Laser alignment of oxazole-5-carbaldehyde at 20 GW/cm²

Treat oxazole-5-carbaldehyde (SMILES O=Cc1cnco1), with the dihedral O–C–C–O near 180°, as a rigid rotor with polarizabilities 12.87, 8.75 and 5.23 Å³ along its principal axes of inertia a, b and c (B3LYP/def2-SVPD), in a linearly polarized, nonresonant laser. With no angular momentum about the polarization, a state is a function of the polarization's direction n = (x, y, z) in that frame. In GHz, with L = −i n×∇ on the unit sphere, rounded rotational constants, a coupling of 0.3163 per Å³·GW/cm² and an isotropic shift dropped,

H = 8.61 L_x² + 2.05 L_y² + 1.65 L_z² − 48.3x² − 22.3y².

Ignoring nuclear spin, bound the ground level E, the distance δ to the lowest level that is odd under n → −n, and the alignment ⟨x²⟩. All claims are about this model, not about experiment.

Bounds, including derived ones, are rounded outwards (lower ones down, upper ones up). Percentages come from the printed numbers.

Write X = x², Y = y² and Z = z², so that X + Y + Z = 1. Since ‖(iL_x − w·yz)ψ‖² ≥ 0, L_x² ≥ w(Z − Y) − w²YZ for any real w, and cyclically for the other axes. The choices w = (−0.54, 4.1, −3.57) give

8.61 L_x² ≥ −4.6494(Z − Y) − 2.510676YZ,
2.05 L_y² ≥ 8.405(X − Z) − 34.4605ZX,
1.65 L_z² ≥ −5.8905(Y − X) − 21.029085XY,

so H ≥ U ≈ −34.005X − 23.541Y − 13.054Z − 2.511YZ − 34.461ZX − 21.029XY. A quadratic on a triangle is lowest at a corner, or at a stationary point of an edge or of the inside. The corners give −34.005, −23.541 and −13.054, and the stationary points −35.329 at (0.804, 0, 0.196), −35.332 at (0.749, 0.251, 0) and −35.341 at (0.773, 0.135, 0.092). Hence E ≥ −35.35, where the potential alone gives −48.3.

The table shows what each square is worth, with the other w's optimized again. If the w's add to zero, U is the local energy of the exponential of a quadratic form, as in Barta's method. Slack is the distance to the best upper bound below, −33.82625875, relative to the zero-point energy 14.5.

choice | bound | slack
all three free | −35.35 | 11%
sum zero: (−0.54, 4.1, −3.56) | −35.35 | 11%
without 8.61 L_x² | −35.49 | 11%
without 2.05 L_y² | −40.06 | 43%
without 1.65 L_z² | −38.33 | 31%

Here the third free parameter gains almost nothing over Barta's form.

From above, |x|³ has ⟨x²⟩ = 7/9 and energy 3.7·9/5 − 48.3·7/9 − 22.3/9, so E ≤ −33.38, too high by 3.1% of the zero-point energy. To converge, keep the spherical harmonics of one parity up to degree J (Ritz's upper bound), and among the rest replace the potential by −48.3. That lowers H and leaves only degree J + 2 coupled, while higher degrees lie above 1.65(J + 4)(J + 5) − 48.3.

J (even, odd) | E | odd level | δ | time
0, 1 | [−44, −23] | [−38.0, −29.7] | [−15, 15] | 9 ms
2, 3 | [−34.7, −32.8] | [−33.80, −33.49] | [−1.0, 1.3] | 10 ms
4, 5 | [−33.835, −33.798] | [−33.7004, −33.6966] | [0.097, 0.139] | 10 ms
6, 7 | [−33.82630, −33.82602] | [−33.699738, −33.699719] | [0.12628, 0.12659] | 20 ms
8, 9 | [−33.82625964, −33.82625875] | [−33.699735294, −33.699735252] | [0.126523, 0.126525] | 20 ms

This passes the three squares at J = 2. Without the laser δ would be 3.7, so it is now 0.034 of that. E is concave in the coefficient 48.3 of −x², with slope −⟨x²⟩. It is at least −33.44412 at 47.8 and −34.20939 at 48.8, and at most −33.82625 midway. So (−33.44412 + 33.82625)/0.5 ≤ ⟨x²⟩ ≤ (−33.82625 + 34.20939)/0.5, and the a axis of oxazole-5-carbaldehyde has 0.7642 ≤ ⟨x²⟩ ≤ 0.7663. The last Ritz state has means (0.765, 0.125, 0.11) for (X, Y, Z), uncertified.

Gaps and ratios use the printed bounds unless stated. Intermediate decimals and uncertified values are each rounded from full precision.